Weighted clusters for the spin-1/2 J–Q model on a partly bond-decorated maple-leaf lattice, J = (1, 1, 0.5, 0.5), Q = 5

Spins 1/2 sit on the infinite maple-leaf lattice with an extra site on each bond of one kind. Its 2D cell has twelve sites (A1 to A6, B1 to B6), and A6(0,−1) is A6 shifted by (0,−1) cells. Each cell's 21 bonds form four symmetry classes:
class 1, J₁ = 1: A1–A2, A1–A3, A2–A3, A4–A5, A4–A6, A5–A6 (original bonds, making triangles)
class 2, J₂ = 1: A1–A6(0,−1), A2–A4, A3–A5(1,0) (original bonds, making dimers)
class 3, J₃ = 0.5: A1–B6, A2–B1, A3–B3, A4–B4, A5–B2, A6–B5 (making dimers)
class 4, J₄ = 0.5: A1–B2(1,0), A2–B5(0,−1), A3–B4, A4–B6(0,1), A5–B1, A6–B3(−1,0) (making dimers)
H = Σ J Sᵢ·Sⱼ − Q Σ R counts each bond once, with Q = 5 and ħ = 1. Each cell has a term R on the rings A1–A2–B5(0,−1)–A6(0,−1), A1–A3–A5(1,0)–B2(1,0), A1–A6(0,−1)–A4(0,−1)–B6, A2–A3–B4–A4, A2–A4–A5–B1 and A3–A5(1,0)–A6(1,0)–B3. On a ring 1–2–3–4, R = Π₁₂Π₃₄ + Π₁₄Π₂₃, with the singlet projector Πᵢⱼ = 1/4 − Sᵢ·Sⱼ. Bound the ground-state energy per site, e.

Bounds are rounded outwards (lower ones down, upper ones up). Unless stated otherwise, gaps and percentages come from the printed numbers.

Let c₁, c₂, c₃, c₄ be the means of ⟨S·S⟩ over each class and r that of ⟨R⟩ over the rings. Then e = 0.5 c₁ + 0.25 c₂ + 0.25 c₃ + 0.25 c₄ − 2.5 r. One bond has S·S = −3/4, 1/4 at total spin 0, 1, with levels −0.75, 0.25 in classes 1 and 2; −0.375, 0.125 in classes 3 and 4. R lies between 0 and 3/2. Term by term, e ≥ −(3/4) × 0.75 − 0.375 − (1/2) × 7.5 = −4.6875.

Any state bounds e from above. These repeat a unit along the given cell vectors, perhaps with commuting or disjoint gates on top, so that interval arithmetic can evaluate them on the infinite lattice.
optimized unit | repeated by | e ≤
24 unentangled spins | (1,2) (1,0) | −1.2645
one 13-site and one 11-site cluster | (1,2) (1,0) | −1.9685
one 13-site and one 11-site cluster joined by two 4-site and one 3-site gate | (1,2) (1,0) | −2.0747

For Anderson's cluster bound, spread one cell's total couplings, 6 for c₁, 3 for c₂, 3 for c₃, 3 for c₄ and −30 for r, over the matching terms in a cluster, to make an operator W. Averaged over its symmetry copies, ⟨W⟩ = 12e in the ground state, so e ≥ λ/12 for its lowest eigenvalue λ. The weights can be tuned, and other terms added with weights that cancel over equivalent places, since neither changes that average. These are five of 46 clusters tried with tuned weights, each the best trade-off of bound and simplicity in its size range, except III, picked as a weaker contrast:
I, B1 with its two neighbours and three further sites: B1, A2, A5, A4, A6, B5(0,−1)
II, A1 with its five neighbours and two further sites: A1, A3, A2, B2(1,0), B6, A6(0,−1), B5(0,−1), A5(1,0)
III, a class-2 bond with its eight neighbours: A1, A6(0,−1), B6, B5(0,−1), A2, A4(0,−1), A3, A5(0,−1), B2(1,0), B3(−1,−1)
IV, A1 with its five neighbours and five further sites: A1, A3, A2, B2(1,0), B6, A6(0,−1), B5(0,−1), A5(1,0), A4(0,−1), B4, A4
V, a class-1 bond with its seven neighbours and four further sites: A1, A2, A3, B5(0,−1), A6(0,−1), B2(1,0), B6, B1, A4, B4, A4(0,−1), A5(1,0), A5

The table has certified lower bounds on e, with the number of free weights in brackets. The gap is from a row's best bound to the best trial state's energy, relative to 1.7622, that state's depth below the infinite-temperature energy −0.3125.
cluster | sites | bonds by class | equal weights | tuned weights | added pair terms | added four-site terms | gap | seconds
I | 6 | 3+1+1+2 | −4.1482 | −2.9245 (3) | none free | none free | 48% | <0.1
II | 8 | 3+2+3+2 | −3.2061 | −2.5244 (7) | −2.4983 (12) | −2.4879 (27) | 23% | 0.2
III | 10 | 6+1+2+4 | −3.7058 | −2.5392 (3) | −2.5083 (5) | −2.5044 (8) | 24% | 0.2
IV | 11 | 4+3+4+4 | −2.8598 | −2.4406 (14) | −2.4023 (33) | not run | 19% | 0.9
V | 13 | 5+3+5+5 | −2.9229 | −2.4108 (18) | −2.3754 (53) | not run | 17% | 9
On V, tuned weights close 60% of the gap from −2.9229 and added pair terms 4.2%. The 8 sites of II beat the 10 of III by 0.0165.

Number the sites of II from 1 to 8. Each row's terms share its weight evenly.
for | terms | equal weight | mean in a ground state of that W | tuned weight
c₁ | 1–2 | 2 | −0.324 | 1.1
c₁ | 1–3 | 2 | −0.324 | 1.1
c₁ | 2–3 | 2 | 0.097 | 3.8
c₂ | 1–6 | 1.5 | −0.343 | 13.5
c₂ | 2–8 | 1.5 | −0.521 | −10.5
c₃ | 1–5 | 1 | −0.095 | 14
c₃ | 4–8 | 1 | −0.477 | −5.5
c₃ | 6–7 | 1 | −0.477 | −5.5
c₄ | 1–4 | 1.5 | −0.343 | 13.5
c₄ | 3–7 | 1.5 | −0.521 | −10.5
r | 1–2–8–4 | −15 | 1.124 | −15
r | 1–3–7–6 | −15 | 1.124 | −15
Equal weights let c₁ be −0.324 on 1–2 but 0.097 on the equivalent 2–3. Tuning gives these two terms the weights 1.1 and 3.8, and both means become −0.166 in a mixture of the tuned W's lowest states. For total Sᶻ = 0, 1, 2, 3, 4, W's lowest levels are −30.2969, −30.2969, −30.2804, −24.0865, 3.7500. With these rounded weights, interval Cholesky factorization proves W ≥ −30.2969, so e ≥ −2.5248. The table's −2.5244 comes from a separate certificate, with the weights tuned to seven decimals.

That optimum still tells apart operators that the lattice makes equivalent. Added terms equalize the sets (a), (b) and (c) in turn, each the best of up to four tried, using four of the five further free weights.
set | added terms | mean just before its turn | weight
(a) | S·S on 1–7 | 0.112 | −4.35
(a) | S·S on 2–4 | 0.169 | −0.02
(a) | S·S on 5–6 | 0.206 | 4.37
(b) | S·S on 1–8 | 0.122 | −2.57
(b) | S·S on 3–6 | 0.193 | 2.57
(c) | S·S on 2–6 | 0.071 | 0.87
(c) | S·S on 3–8 | 0.035 | −0.87
The twelve earlier weights are now 0.6, 3.02, 2.38, 14.16, −11.16, 16.89, −7.26, −6.63, 12.13, −9.13, −16.28, −13.72. With this rounding, W ≥ −29.9861, so e ≥ −2.4989, a gain of 0.0259. With unrounded weights, the three steps bring 64.4%, 30.5% and 5.1% of the gain. The table's −2.4983 comes from a separate certificate, with all twelve free weights tuned to seven decimals.

The best lower bound is the table's entry for V with added pair terms, whose certificate isn't printed. So −2.3754 ≤ e ≤ −2.0747, which is 0.8102 to 1.1109 below the unentangled state's −1.2645. Diagonalizing 12 sites with periods (1,0) (0,1) gives an uncertified −2.3275.
uncertified mean | optimum of cluster V | best trial state | difference × coefficient in e
c₁ | −0.1467 | −0.1253 | 0.0107
c₂ | −0.4205 | −0.4140 | 0.0016
c₃ | −0.2336 | −0.2193 | 0.0036
c₄ | −0.4062 | −0.3478 | 0.0146
r | 0.8148 | 0.7067 | 0.2703
The last column adds up to 0.3008, which differs from cluster V's gap of 0.3007 owing to rounding.

Retuning cluster V, without added terms, at other values of Q gives these bounds, beside some of its uncertified means:
Q | e ≥ | r
2 | −1.1747 | 0.82
3 | −1.5859 | 0.82
4 | −1.9981 | 0.82
6 | −2.8237 | 0.83
7 | −3.2368 | 0.83
9 | −4.0633 | 0.83
Used as a trial state at another Q, the original ground state has energy e + (−0.5 r)(Q − 5), which can't be below that row's bound. Since e ≤ −2.0747, Q = 9 gives r ≤ (−4.0633 + 2.0747)/(−2) ≤ 0.995 and Q = 2 gives r ≥ (−1.1747 + 2.0747)/1.5 ≥ 0.600.